Local energies of the spin-3/2 Ising comb with a field along x

Each cell n ∈ ℤ has spins aₙ and bₙ of length 3/2 (ħ = 1), and

H = Σₙ [aᶻₙaᶻₙ₊₁ + 0.25 aᶻₙbᶻₙ − 1.5 (aˣₙ + bˣₙ)].

Bound the ground-state energy per cell, e, by Barta's inequality with Jastrow functions.

Bounds are rounded outwards (lower ones down, upper ones and ⟨H⟩ up), but a fraction's decimal after ≈ is rounded to the nearest. Gaps come from the printed bounds.

No off-diagonal element in the z basis is positive. The ground state is then nonnegative, so for any ψ > 0, e is an average of the local energy Hψ/ψ per cell over configurations, and at least its minimum. For spins of length s and z component m, put ψ = φ Π √binomial(2s, s + m). A step from m to m ± 1 then contributes s ∓ m in place of a square root. A pattern lists the sites in the order a₁, b₁, a₂, … and repeats. Single and double arrows are m = ±½ and ±3/2.

For φ = 1 the local energy is −1.6875 on ⇑⇑, −2.0625 on ⇑↑, −2.4375 on ⇑↓, −2.8125 on ⇑⇓, −4.3125 on ↑↓, −4.4375 on ↑⇓ and −7.3125 on ⇑⇓⇓⇑, and a search of all patterns finds nothing lower than −7.3125.

For φ = Πₙ u^((aᶻₙ)²) v^((bᶻₙ)²), lowering aᶻₙ multiplies φ by u^(−2aᶻₙ + 1); lowering bᶻₙ, by v^(−2bᶻₙ + 1) (with the values before the move).

pattern | local energy | at u = 3/2, v = 16/15
⇑⇑ | 2.8125 − 2.25(u⁻² + v⁻²) | −0.1650
⇑↑ | 0.9375 − 2.25u⁻² − 0.75v² | −0.9158
⇑↓ | 0.5625 − 2.25u⁻² − 0.75v² | −1.2908
⇑⇓ | 1.6875 − 2.25(u⁻² + v⁻²) | −1.2900
⇑↓⇓↑ | −3.9375 − 2.25u⁻² − 0.75v² | −5.7908
⇑⇓⇓⇑ | −2.8125 − 2.25(u⁻² + v⁻²) | −5.7900
↑↓↓↑ | −3.3125 − 0.75(v² + u²) | −5.8533

Each piece of the local energy depends on at most three consecutive spins, so a configuration is a path through overlapping words, and the lowest is a cycle. The table shows a few, including the lowest from a search of them all, the pattern ↑↓↓↑, so e ≥ −439/75 ≈ −5.8533.

A matrix-product state of bond dimension 16 gives e ≤ −5.123. Each row below optimizes one factor for every product of z components of its type and of even degree. Distances count places in the order above. The factors printed above were simplified, so a row of the same type can do better. A gap is the distance to −5.123 as a fraction of |e| ≈ 5.123.

products | factors | e ≥ | gap | some lowest patterns | ⟨H⟩ in ψ | time
one site | 2 | −5.815 | 14% | ⇑↓⇓↑, ⇑⇓⇓⇑, ↑↓↓↑ | −4.077 | 0.01 s
pairs, distance ≤ 1 | 4 | −5.631 | 9.9% | ⇑↑⇓↓, ⇑↓⇓↑, ↑↓↓↑ | −4.160 | 0.02 s
pairs, distance ≤ 2 | 6 | −5.264 | 2.8% | ⇑↓⇓↑, ⇑↓⇓↓, ↑↓⇓↑ | −4.864 | 0.09 s
pairs, distance ≤ 3 | 8 | −5.254 | 2.6% | ⇑↓↓⇑, ⇑↓⇓↑, ⇑↓⇓↓ | not computed | 0.5 s
degree ≤ 4, distance ≤ 1 | 10 | −5.605 | 9.4% | ⇑⇑⇓⇓, ⇑↑⇓↓, ⇑↓⇓↑ | −4.156 | 0.1 s
degree ≤ 4, distance ≤ 2 | 24 | −5.177 | 1.1% | ⇑⇑⇓↑, ⇑↑⇓⇑, ⇑↑⇓↑ | −4.933 | 3 s

So local energies and that state give −5.177 ≤ e ≤ −5.123. The lower bound comes from the optimized factors of the row “degree ≤ 4, distance ≤ 2”, by a separate certificate that is not printed. For comparison, locally translation-invariant density matrices on three spins give e ≥ −5.165 (0.06 s), a gap of 0.042, which is 1.3 times narrower than the 0.054 of local energies. Altogether, with those density matrices, −5.165 ≤ e ≤ −5.123.